A particle in a polyiamond of 42 triangles

▲A ▼B ▲C ▼D ▲E ▼F ▲G ·· ·· ·· ·· ··
▼H ▲I ▼J ▲K ▼L ▲M ▼N ▲O ▼P ▲Q ▼R ··
▲S ▼T ▲U ▼V ▲W ▼X ▲Y ▼Z ▲a ▼b ▲c ··
▼d ▲e ▼f ▲g ▼h ▲i ▼j ▲k ▼l ·· ▼m ▲n
▲o ▼p ·· ·· ·· ·· ·· ·· ·· ·· ·· ··

These equilateral triangles of side 1 are joined along their common edges. Bound the lowest eigenvalue λ₁ of the continuum −∇² with hard walls. Then enclose the next levels.

Bounds are rounded outwards (lower ones down, upper ones up), and the tabulated levels μ are rounded down. Gaps and ratios come from the printed bounds.

The area is 21√3/2, so Faber–Krahn gives λ₁ ≥ 0.9990. Along the three lattice directions, chord lengths ℓ are at most (6, 5, 4) in K, L, U and V; (5, 5, 4) in f; (6, 4, 4) in I, J, M, N, T, W and X. Each chord costs at least π²/ℓ², |∇ψ|² is 2/3 of the three squared derivatives' sum, and no triangle, listed or not, has a smaller Σ1/ℓ² than the first, so λ₁ ≥ (2π²/3)(1/36 + 1/25 + 1/16) ≥ 0.8571.

Crouzeix–Raviart functions are linear on each triangle and match only at edge midpoints. Their lowest level μ obeys μu = 16u − 4s, where s sums u over the other edges of an edge's two triangles. By Collatz–Wielandt, the largest s/u for any positive u on the 52 inner edges bounds μ from below:

edge | u | s | s/u ≤
AB | 12 | 13 + 28 = 41 | 3.417
AH | 13 | 12 + 35 = 47 | 3.616
BC | 28 | 12 + 33 + 56 = 101 | 3.608
CD | 33 | 28 + 56 + 38 = 122 | 3.697
CJ | 56 | 28 + 33 + 62 + 84 = 207 | 3.697
DE | 38 | 33 + 36 + 70 = 139 | 3.658
EF | 36 | 38 + 70 + 22 = 130 | 3.612
EL | 70 | 38 + 36 + 93 + 92 = 259 | 3.700
FG | 22 | 36 + 44 = 80 | 3.637
GN | 44 | 22 + 80 + 60 = 162 | 3.682
HI | 35 | 13 + 62 + 54 = 129 | 3.686
IJ | 62 | 56 + 35 + 54 + 84 = 229 | 3.694
IT | 54 | 35 + 62 + 37 + 65 = 199 | 3.686
JK | 84 | 56 + 62 + 93 + 98 = 309 | 3.679
KL | 93 | 70 + 84 + 98 + 92 = 344 | 3.699
KV | 98 | 84 + 93 + 87 + 97 = 361 | 3.684
LM | 92 | 70 + 93 + 80 + 97 = 340 | 3.696
MN | 80 | 44 + 92 + 97 + 60 = 293 | 3.663
MX | 97 | 92 + 80 + 97 + 89 = 358 | 3.691
NO | 60 | 44 + 80 + 38 + 60 = 222 | 3.700
OP | 38 | 60 + 60 + 20 = 140 | 3.685
OZ | 60 | 60 + 38 + 72 + 52 = 222 | 3.700
PQ | 20 | 38 + 12 + 22 = 72 | 3.600
QR | 12 | 20 + 22 = 42 | 3.500
Qb | 22 | 20 + 12 + 32 + 16 = 80 | 3.637
ST | 37 | 54 + 16 + 65 = 135 | 3.649
Sd | 16 | 37 + 20 = 57 | 3.563
TU | 65 | 54 + 37 + 87 + 62 = 240 | 3.693
UV | 87 | 98 + 65 + 62 + 97 = 322 | 3.702
Uf | 62 | 65 + 87 + 38 + 39 = 229 | 3.694
VW | 97 | 98 + 87 + 97 + 76 = 358 | 3.691
WX | 97 | 97 + 97 + 76 + 89 = 359 | 3.702
Wh | 76 | 97 + 97 + 43 + 43 = 280 | 3.685
XY | 89 | 97 + 97 + 72 + 63 = 329 | 3.697
YZ | 72 | 60 + 89 + 63 + 52 = 264 | 3.667
Yj | 63 | 89 + 72 + 38 + 32 = 231 | 3.667
Za | 52 | 60 + 72 + 32 + 28 = 192 | 3.693
ab | 32 | 22 + 52 + 28 + 16 = 118 | 3.688
al | 28 | 52 + 32 + 17 = 101 | 3.608
bc | 16 | 22 + 32 + 5 = 59 | 3.688
cm | 5 | 16 + 2 = 18 | 3.600
de | 20 | 16 + 38 + 18 = 72 | 3.600
ef | 38 | 62 + 20 + 18 + 39 = 139 | 3.658
ep | 18 | 20 + 38 + 5 = 63 | 3.500
fg | 39 | 62 + 38 + 43 = 143 | 3.667
gh | 43 | 76 + 39 + 43 = 158 | 3.675
hi | 43 | 76 + 43 + 38 = 157 | 3.652
ij | 38 | 63 + 43 + 32 = 138 | 3.632
jk | 32 | 63 + 38 + 17 = 118 | 3.688
kl | 17 | 28 + 32 = 60 | 3.530
mn | 2 | 5 | 2.500
op | 5 | 18 | 3.600

So μ ≥ 16 − 4×322/87 = 104/87, from UV. Liu's bound 1/λ₁ ≤ 1/μ + (0.1893h)² allows for what such functions miss on triangles of side h. With h = 1 it gives λ₁ ≥ 1.146. From above, take a continuous piecewise linear ψ with these values on the lattice with h = 1/2, where dots lie on the wall:

     ·   ·   ·   ·   ·   ·   ·
   ·   2   5   6   7   6   4   ·
 ·   3   7  10  12  13  11   7   ·   ·   ·   ·   ·
   ·   5  11  15  17  17  14   9   5   3   1   ·
     ·   9  14  18  19  18  14  10   6   3   ·
   ·   5  11  15  18  18  16  12   8   4   1   ·
 ·   3   7  11  13  14  13  11   8   4   ·   0   ·
   ·   3   5   7   7   8   7   5   3   ·   ·   0   ·
     ·   2   ·   ·   ·   ·   ·   ·   ·       ·   ·   ·
   ·   0   ·
 ·   ·   ·

With Σψ² = 6392 and Σψψ′ = 17555 over neighbouring pairs, λ₁ ≤ 32(19176 − 17555)/(19176 + 17555) ≤ 1.413. On finer meshes, the same two methods give:

h | edges | μ | lower | upper | gap/upper | time
1/2 | 230 | 1.3198 | 1.304 | 1.400 | 6.9% | 10 ms
1/4 | 964 | 1.3395 | 1.335 | 1.365 | 2.2% | 20 ms
1/8 | 3944 | 1.34617 | 1.3451 | 1.3544 | 0.69% | 60 ms
1/16 | 15952 | 1.3484 | 1.3481 | 1.3512 | 0.23% | 1.1 s (also bounding λ₂ to λ₉)

The finest mesh also proves λ₂ ≥ ρ = 2.68. For a normalized trial state u of energy Λ < ρ and a field σ with div σ = −Λu, let η² = ∫|σ − ∇u|². Lehmann–Goerisch gives 1/λ₁ ≤ 1/Λ + ρη²/(Λ²(ρ − Λ)).

degree | triangles | η² | lower | upper Λ | gap/upper | time
2 | 168 | 0.00455 | 1.3439 | 1.3531 | 0.68% | 10 ms
4 | 168 | 0.00087 | 1.3484 | 1.35021 | 0.13% | 20 ms
2 | 296, graded | 0.00077 | 1.3488 | 1.3504 | 0.12% | 20 ms
4 | 424, graded | 4.6×10⁻⁶ | 1.3496435 | 1.3496528 | 0.00069% | 60 ms

With λ₆ ≥ 6.9 and five trial states of degree 4, the matrix form of the same bound gives:

level | Liu, h = 1/16 | lower | upper | upper over λ₁'s
2 | 2.686 | 2.69211 | 2.69217 | 1.99
3 | 3.848 | 3.85317 | 3.85321 | 2.85
4 | 4.521 | 4.53374 | 4.53397 | 3.36
5 | 5.604 | 5.61549 | 5.61562 | 4.16